Bounds on the spin states of a dimer of corner-sharing t₂g ions with six electrons

The cluster has six orbitals and six electrons, with model parameters in eV:
- ions A and B: orbitals xz, yz and xy at ε = 0; U = 1.5, J = 0.3
Each atom has Σ εᵢnᵢ + U Σ nᵢ↑nᵢ↓, plus Kanamori's (U − 5J/2)nᵢnⱼ − 2J Sᵢ·Sⱼ + J(c†ᵢ↑c†ᵢ↓cⱼ↓cⱼ↑ + h.c.) for each pair of its orbitals. The hopping −t Σσ (c†ᵢσ cⱼσ + h.c.) has t = 0.1 for A(xz)–B(xz) and A(yz)–B(yz).

E(S) is this finite model's lowest energy with total spin S, measured from 3.6 eV, the rounded minimum without hopping. Which spin is lowest, and how much of the Hilbert space does a proof need?

Bounds are rounded outwards (lower ones down, upper ones up, after a tiny safety margin that can shift even round values). Differences and percentages come from the printed numbers, and those marked ≤ are rounded up.

Write n(s) for an atom with n electrons and spin s. The atomic multiplets used below are
- A and B: 1(1/2) at 0; 2(1) at 0.6; 2(0) at 1.2; 3(3/2) at 1.8; 3(1/2) at 2.7 and 3.3; 4(1) at 5.1; 4(0) at 5.7; 5(1/2) at 9

Sort the states of spin S into classes by the multiplet on each atom, merging classes that differ by a symmetry of the bond pattern. If a state's parts have lengths xₖ, then ⟨H⟩ ≥ Σ fₖxₖ² − 2Σ τₖₗxₖxₗ, where fₖ is class k's atomic energy and τₖₗ, for l < k, is the norm of the hopping between two classes. So this comparison matrix's lowest eigenvalue bounds E(S) from below. H also conserves the parity of the electron count in each of {A(xz), B(xz)}, {A(yz), B(yz)}, A(xy) and B(xy), so each parity sector can have its own matrix, and E(S) is at least the least of their bounds. Numerically a lowest state lies in (even, even, odd, odd) for S = 0 and 3. There the matrix has seven classes for S = 0 and one class for S = 3.

class | A B | f | τ to earlier rows, S = 0 | τ to earlier rows, S = 3 | x² at the bound, S = 0 | true weight
1 | 3(3/2) 3(3/2) | 0 | – | – | 0.988 | 0.988
2 | 3(1/2) 3(1/2) | 1.8 | – | no such state | 0.0001 | 0.0001
3 | 4(1) 2(1) | 2.1 | 0.231 to 1, 0.178 to 2 | no such state | 0.012 | 0.012
4 | 3(1/2) 3(1/2) | 2.4 | 0.173 to 3 | no such state | 0.00006 | <10⁻⁵
5 | 3(1/2) 3(1/2) | 3 | 0.122 to 3 | no such state | 0.00002 | 0.00002
6 | 4(0) 2(0) | 3.3 | 0.235 to 2, 0.100 to 4, 0.0707 to 5 | no such state | <10⁻⁵ | <10⁻⁵
7 | 5(1/2) 1(1/2) | 5.4 | 0.173 to 3, 0.100 to 6 | no such state | 0.00001 | 0.00001

With their entries unrounded, the matrices' lowest eigenvalues are at least −0.02558 and −0.00001. Next, keep all states below a cut in f. Alone they give an upper bound. Keeping their coupling to the rest, whose own block is replaced by floors from its comparison matrix, gives a lower bound. For S = 0 the cuts keep 1, 74 and 173 of 175 states. The last row is a verified diagonalization, and the others took 0.3 s in all.

method | E(0) | E(1) | E(2) | E(3)
classes by charge alone | ≥ −0.0560 | ≥ −0.0559 | ≥ −0.0189 | ≥ −0.0001
classes by multiplet | ≥ −0.0256 | ≥ −0.0215 | ≥ −0.0131 | ≥ −0.0001
classes by multiplet and parity | ≥ −0.0256 | ≥ −0.0214 | ≥ −0.0129 | ≥ −0.0001
cut at 1 eV | [−0.0256, 0.0001] | [−0.0213, 0.0001] | [−0.0128, 0.0001] | [−0.0001, 0.0001]
cut at 3 eV | [−0.0255, −0.0253] | [−0.0212, −0.0211] | [−0.0128, −0.0127] | [−0.0001, 0.0001]
cut at 6 eV | [−0.0255, −0.0254] | [−0.0212, −0.0211] | [−0.0128, −0.0127] | [−0.0001, 0.0001]
all states | [−0.02543, −0.02542] | [−0.02120, −0.02119] | [−0.01271, −0.01270] | [−0.00001, 0.00001]

For S = 0 the multiplet bound in the sector shown misses the last row's upper end by 0.00016 eV, or 0.63% of |E(0)|, which measures the gain from hopping. Making the true state's couplings between classes all negative changes nothing, so the slack comes from its parts not attaining the norms and floors. The ground state is a singlet, and the triplet is 4.22 to 4.24 meV higher. Given its upper bound, the rows down to classes by multiplet already exclude the other spins shown. Successive intervals from S = 0 are in the ratio 1 : 2.01 : 3.00, where a Heisenberg coupling gives 1 : 2 : 3 and pure double exchange gives equal ones.

With every hopping scaled, the bound by multiplet and parity and a numerical eigenvector give these brackets.

factor | E(0) | E(1) | E(2) | E(3) | width/|E(0)|
0.25 | [−0.00159, −0.00158] | [−0.00133, −0.00132] | [−0.00080, −0.00079] | [−0.00001, 0.00001] | –
0.5 | [−0.00637, −0.00635] | [−0.00531, −0.00529] | [−0.00319, −0.00317] | [−0.00001, 0.00001] | ≤0.32%
1.5 | [−0.05806, −0.05728] | [−0.04874, −0.04775] | [−0.02952, −0.02862] | [−0.00001, 0.00001] | 1.4%
2 | [−0.1045, −0.1019] | [−0.0884, −0.0850] | [−0.0538, −0.0509] | [−0.00001, 0.00001] | 2.6%